Bazley against Temple for masses 1, 1 and ∞ and charges −2, −1 and 4

In the 3D continuum (ħ = 1), three particles with masses 1, 1 and ∞ and charges −2, −1 and 4 have
H = p₁²/2 + p₂²/2 + 2/r₁₂ − 8/r₁₃ − 4/r₂₃.
E is the bottom of the spectrum, with particle 3 fixed, with no exchange symmetry imposed.

Final and intermediate bounds are rounded outwards (lower ones down, upper ones up). Gaps come from the printed bounds.

1. Bazley's projection. Without 2/r₁₂ the ground state is exp(−8r₁₃ − 4r₂₃), at −32 − 8 = −40, and the next level is 6 higher. That alone gives E ≥ −40. The bare ground state has ⟨r₁₂⟩ = 3/16 + 3/8 − (3·8² + 7·8·4 + 3·4²)/(2·12³) = 185/432, so by Cauchy–Schwarz 2/r₁₂ is at least 2/(185/432) times its projector. That lifts this one state and leaves the next level where it is.
E ≥ −40 + min(2/(185/432), 6) = −6536/185 ≥ −35.330. It also shows that H's second level is at least −34.

2. Screened exponents. For ψ = exp(−8r₁₃ − 2.5r₂₃),
Hψ/ψ = −35.125 − 1.5/r₂₃ + 2/r₁₂.
1/r₁₃ has mean and standard deviation 8, and 1/r₂₃ has 2.5, independently. Particle 2's cloud has the potential 1/r − (2.5 + 1/r)e^(−5r), and ⟨1/r₁₂²⟩ = ∫k dk/((1 + k²/256)(1 + k²/25))².
⟨1/r₁₂⟩ = 8·2.5·(8² + 3·8·2.5 + 2.5²)/10.5³ ≈ 2.2502969
⟨1/r₁₂²⟩ = 2·20²·70.25/57.75² − 8·20⁴·ln(8/2.5)/57.75³ ≈ 9.1210709, so Var(1/r₁₂) ≈ 4.0572
⟨1/(r₁₂r₁₃)⟩ = 8²·2.5·13/10.5² ≈ 18.866213, so their covariance is about 0.86384
⟨1/(r₁₂r₂₃)⟩ = 2.5²·8·18.5/10.5² ≈ 8.3900227, so their covariance is about 2.7643
H's mean is −35.125 − 1.5·2.5 + 2·2.2502969, between −34.375 and −34.374, so E ≤ −34.374. Its variance, about (1.5·2.5)² + 4·4.0572 − 6·2.7643, is at most 13.71.
Temple's inequality, mean − variance/(second level − mean), gives E ≥ −34.375 − 13.71/(34.374 − 34) ≥ −71.033.

3. Retuned exponents, aimed at Temple's bound. For ψ = exp(−7.97r₁₃ − 2.3r₂₃),
Hψ/ψ = −34.40545 − 0.03/r₁₃ − 1.7/r₂₃ + 2/r₁₂.
1/r₁₃ has mean and standard deviation 7.97, and 1/r₂₃ has 2.3, independently.
⟨1/r₁₂⟩ = 7.97·2.3·(7.97² + 3·7.97·2.3 + 2.3²)/10.27³ ≈ 2.09512
⟨1/r₁₂²⟩ = 2·18.331²·68.8109/58.2309² − 8·18.331⁴·ln(7.97/2.3)/58.2309³ ≈ 7.95258, so Var(1/r₁₂) ≈ 3.5631
⟨1/(r₁₂r₁₃)⟩ = 7.97²·2.3·12.57/10.27² ≈ 17.4116, so their covariance is about 0.71349
⟨1/(r₁₂r₂₃)⟩ = 2.3²·7.97·18.24/10.27² ≈ 7.29118, so their covariance is about 2.4724
H's mean is −34.40545 − 0.03·7.97 − 1.7·2.3 + 2·2.09512, between −34.365 and −34.364, so E ≤ −34.364. Its variance, about (0.03·7.97)² + (1.7·2.3)² + 4·3.5631 − 0.12·0.71349 − 6.8·2.4724, is at most 12.70.
Temple's inequality gives E ≥ −34.365 − 12.70/(34.364 − 34) ≥ −69.256.

Result: −35.330 ≤ E ≤ −34.374. Relative to the trial state's total binding, 34.374, the gaps are 16.4% (no repulsion), 2.8% (Bazley), 107% (Temple, screened exponents) and 101% (Temple, retuned exponents). A large basis gives −34.479 (uncertified), 0.851 above the lower bound and 0.105 below the upper. By Eckart's inequality, the ground state's weight in exp(−8r₁₃ − 2.5r₂₃) is at least (34.374 − 34)/(35.330 − 34) ≥ 0.28.

Second case. Three particles with masses 1, 1 and ∞ and charges −3/4, −1 and 4 have
H = p₁²/2 + p₂²/2 + 3/(4r₁₂) − 3/r₁₃ − 4/r₂₃.

1. Bazley's projection. Without 3/(4r₁₂) the ground state is exp(−3r₁₃ − 4r₂₃), at −9/2 − 8 = −25/2, and the next level is 27/8 higher. That alone gives E ≥ −12.5. The bare ground state has ⟨r₁₂⟩ = 3/6 + 3/8 − (3·3² + 7·3·4 + 3·4²)/(2·7³) ≤ 0.6433, so by Cauchy–Schwarz 3/(4r₁₂) is at least (3/4)/0.6433 times its projector.
E ≥ −25/2 + min((3/4)/0.6433, 27/8) ≥ −11.335. It also shows that H's second level is at least −9.125.

2. Unscreened exponents. For ψ = exp(−3r₁₃ − 4r₂₃),
Hψ/ψ = −12.5 + 3/(4r₁₂).
1/r₁₃ has mean and standard deviation 3, and 1/r₂₃ has 4, independently. Particle 2's cloud has the potential 1/r − (4 + 1/r)e^(−8r), and ⟨1/r₁₂²⟩ = ∫k dk/((1 + k²/36)(1 + k²/64))².
⟨1/r₁₂⟩ = 3·4·(3² + 3·3·4 + 4²)/7³ ≈ 2.13411
⟨1/r₁₂²⟩ = 2·12²·25/7² − 8·12⁴·ln(4/3)/7³ ≈ 7.80465, so Var(1/r₁₂) ≈ 3.2502
⟨1/(r₁₂r₁₃)⟩ = 3²·4·11/7² ≈ 8.08163, so their covariance is about 1.6793
⟨1/(r₁₂r₂₃)⟩ = 4²·3·10/7² ≈ 9.79592, so their covariance is about 1.2595
H's mean is −12.5 + (3/4)·2.13411, between −10.900 and −10.899, so E ≤ −10.899. Its variance, about (9/16)·3.2502, is at most 1.829.
Temple's inequality, mean − variance/(second level − mean), gives E ≥ −10.900 − 1.829/(10.899 − 9.125) ≥ −11.932.

3. Screened exponents. For ψ = exp(−2.7r₁₃ − 3.9r₂₃),
Hψ/ψ = −11.25 − 0.3/r₁₃ − 0.1/r₂₃ + 3/(4r₁₂).
1/r₁₃ has mean and standard deviation 2.7, and 1/r₂₃ has 3.9, independently.
⟨1/r₁₂⟩ = 2.7·3.9·(2.7² + 3·2.7·3.9 + 3.9²)/6.6³ ≈ 1.98113
⟨1/r₁₂²⟩ = 2·10.53²·22.5/7.92² − 8·10.53⁴·ln(3.9/2.7)/7.92³ ≈ 6.74284, so Var(1/r₁₂) ≈ 2.8180
⟨1/(r₁₂r₁₃)⟩ = 2.7²·3.9·10.5/6.6² ≈ 6.85320, so their covariance is about 1.5041
⟨1/(r₁₂r₂₃)⟩ = 3.9²·2.7·9.3/6.6² ≈ 8.76775, so their covariance is about 1.0413
H's mean is −11.25 − 0.3·2.7 − 0.1·3.9 + (3/4)·1.98113, between −10.965 and −10.964, so E ≤ −10.964. Its variance, about (0.3·2.7)² + (0.1·3.9)² + (9/16)·2.8180 − 0.45·1.5041 − 0.15·1.0413, is at most 1.561.
Temple's inequality gives E ≥ −10.965 − 1.561/(10.964 − 9.125) ≥ −11.814.

4. Retuned exponents, aimed at Temple's bound. For ψ = exp(−2.8r₁₃ − 3.94r₂₃),
Hψ/ψ = −11.6818 − 0.2/r₁₃ − 0.06/r₂₃ + 3/(4r₁₂).
1/r₁₃ has mean and standard deviation 2.8, and 1/r₂₃ has 3.94, independently.
⟨1/r₁₂⟩ = 2.8·3.94·(2.8² + 3·2.8·3.94 + 3.94²)/6.74³ ≈ 2.03429
⟨1/r₁₂²⟩ = 2·11.032²·23.3636/7.6836² − 8·11.032⁴·ln(3.94/2.8)/7.6836³ ≈ 7.10322, so Var(1/r₁₂) ≈ 2.9649
⟨1/(r₁₂r₁₃)⟩ = 2.8²·3.94·10.68/6.74² ≈ 7.26213, so their covariance is about 1.5661
⟨1/(r₁₂r₂₃)⟩ = 3.94²·2.8·9.54/6.74² ≈ 9.12807, so their covariance is about 1.1130
H's mean is −11.6818 − 0.2·2.8 − 0.06·3.94 + (3/4)·2.03429, between −10.953 and −10.952, so E ≤ −10.952. Its variance, about (0.2·2.8)² + (0.06·3.94)² + (9/16)·2.9649 − 0.3·1.5661 − 0.09·1.1130, is at most 1.468.
Temple's inequality gives E ≥ −10.953 − 1.468/(10.952 − 9.125) ≥ −11.757.

Result: −11.335 ≤ E ≤ −10.964. Relative to the trial state's total binding, 10.964, the gaps are 14.0% (no repulsion), 3.4% (Bazley), 8.8% (Temple, unscreened exponents), 7.8% (Temple, screened exponents) and 7.2% (Temple, retuned exponents). A large basis gives −10.996 (uncertified). By Eckart's inequality, the ground state's weight in exp(−2.7r₁₃ − 3.9r₂₃) is at least (10.964 − 9.125)/(11.335 − 9.125) ≥ 0.83.

Third case. Three particles with masses 1, 1 and ∞ and charges −3/2, −1 and 4 have
H = p₁²/2 + p₂²/2 + 3/(2r₁₂) − 6/r₁₃ − 4/r₂₃.

1. Bazley's projection. Without 3/(2r₁₂) the ground state is exp(−6r₁₃ − 4r₂₃), at −18 − 8 = −26, and the next level is 6 higher. That alone gives E ≥ −26. The bare ground state has ⟨r₁₂⟩ = 3/12 + 3/8 − (3·6² + 7·6·4 + 3·4²)/(2·10³) = 0.463, so by Cauchy–Schwarz 3/(2r₁₂) is at least (3/2)/0.463 times its projector.
E ≥ −26 + min((3/2)/0.463, 6) = −10538/463 ≥ −22.761. It also shows that H's second level is at least −20.

2. Unscreened exponents. For ψ = exp(−6r₁₃ − 4r₂₃),
Hψ/ψ = −26 + 3/(2r₁₂).
1/r₁₃ has mean and standard deviation 6, and 1/r₂₃ has 4, independently. Particle 2's cloud has the potential 1/r − (4 + 1/r)e^(−8r), and ⟨1/r₁₂²⟩ = ∫k dk/((1 + k²/144)(1 + k²/64))².
⟨1/r₁₂⟩ = 6·4·(6² + 3·6·4 + 4²)/10³ = 2.976
⟨1/r₁₂²⟩ = 2·24²·52/20² − 8·24⁴·ln(6/4)/20³ ≈ 15.2364, so Var(1/r₁₂) ≈ 6.3798
⟨1/(r₁₂r₁₃)⟩ = 6²·4·14/10² = 20.16, so their covariance is about 2.304
⟨1/(r₁₂r₂₃)⟩ = 4²·6·16/10² = 15.36, so their covariance is about 3.456
H's mean is −26 + (3/2)·2.976, or −21.536, so E ≤ −21.536. Its variance, about (9/4)·6.3798, is at most 14.36.
Temple's inequality, mean − variance/(second level − mean), gives E ≥ −21.536 − 14.36/(21.536 − 20) ≥ −30.885.

3. Screened exponents. For ψ = exp(−5.8r₁₃ − 3.2r₂₃),
Hψ/ψ = −21.94 − 0.2/r₁₃ − 0.8/r₂₃ + 3/(2r₁₂).
1/r₁₃ has mean and standard deviation 5.8, and 1/r₂₃ has 3.2, independently.
⟨1/r₁₂⟩ = 5.8·3.2·(5.8² + 3·5.8·3.2 + 3.2²)/9³ ≈ 2.53475
⟨1/r₁₂²⟩ = 2·18.56²·43.88/23.4² − 8·18.56⁴·ln(5.8/3.2)/23.4³ ≈ 11.1491, so Var(1/r₁₂) ≈ 4.7241
⟨1/(r₁₂r₁₃)⟩ = 5.8²·3.2·12.2/9² ≈ 16.2136, so their covariance is about 1.5121
⟨1/(r₁₂r₂₃)⟩ = 3.2²·5.8·14.8/9² ≈ 10.8519, so their covariance is about 2.7407
H's mean is −21.94 − 0.2·5.8 − 0.8·3.2 + (3/2)·2.53475, between −21.858 and −21.857, so E ≤ −21.857. Its variance, about (0.2·5.8)² + (0.8·3.2)² + (9/4)·4.7241 − 0.6·1.5121 − 2.4·2.7407, is at most 11.05.
Temple's inequality gives E ≥ −21.858 − 11.05/(21.857 − 20) ≥ −27.809.

4. Retuned exponents, aimed at Temple's bound. For ψ = exp(−5.92r₁₃ − 3.3r₂₃),
Hψ/ψ = −22.9682 − 0.08/r₁₃ − 0.7/r₂₃ + 3/(2r₁₂).
1/r₁₃ has mean and standard deviation 5.92, and 1/r₂₃ has 3.3, independently.
⟨1/r₁₂⟩ = 5.92·3.3·(5.92² + 3·5.92·3.3 + 3.3²)/9.22³ ≈ 2.605815
⟨1/r₁₂²⟩ = 2·19.536²·45.9364/24.1564² − 8·19.536⁴·ln(5.92/3.3)/24.1564³ ≈ 11.77667, so Var(1/r₁₂) ≈ 4.9864
⟨1/(r₁₂r₁₃)⟩ = 5.92²·3.3·12.52/9.22² ≈ 17.03334, so their covariance is about 1.6069
⟨1/(r₁₂r₂₃)⟩ = 3.3²·5.92·15.14/9.22² ≈ 11.48190, so their covariance is about 2.8827
H's mean is −22.9682 − 0.08·5.92 − 0.7·3.3 + (3/2)·2.605815, between −21.844 and −21.843, so E ≤ −21.843. Its variance, about (0.08·5.92)² + (0.7·3.3)² + (9/4)·4.9864 − 0.24·1.6069 − 2.1·2.8827, is at most 10.35.
Temple's inequality gives E ≥ −21.844 − 10.35/(21.843 − 20) ≥ −27.460.

Result: −22.761 ≤ E ≤ −21.857. Relative to the trial state's total binding, 21.857, the gaps are 19.0% (no repulsion), 4.1% (Bazley), 41.3% (Temple, unscreened exponents), 27.2% (Temple, screened exponents) and 25.6% (Temple, retuned exponents). A large basis gives −21.960 (uncertified). By Eckart's inequality, the ground state's weight in exp(−5.8r₁₃ − 3.2r₂₃) is at least (21.857 − 20)/(22.761 − 20) ≥ 0.67.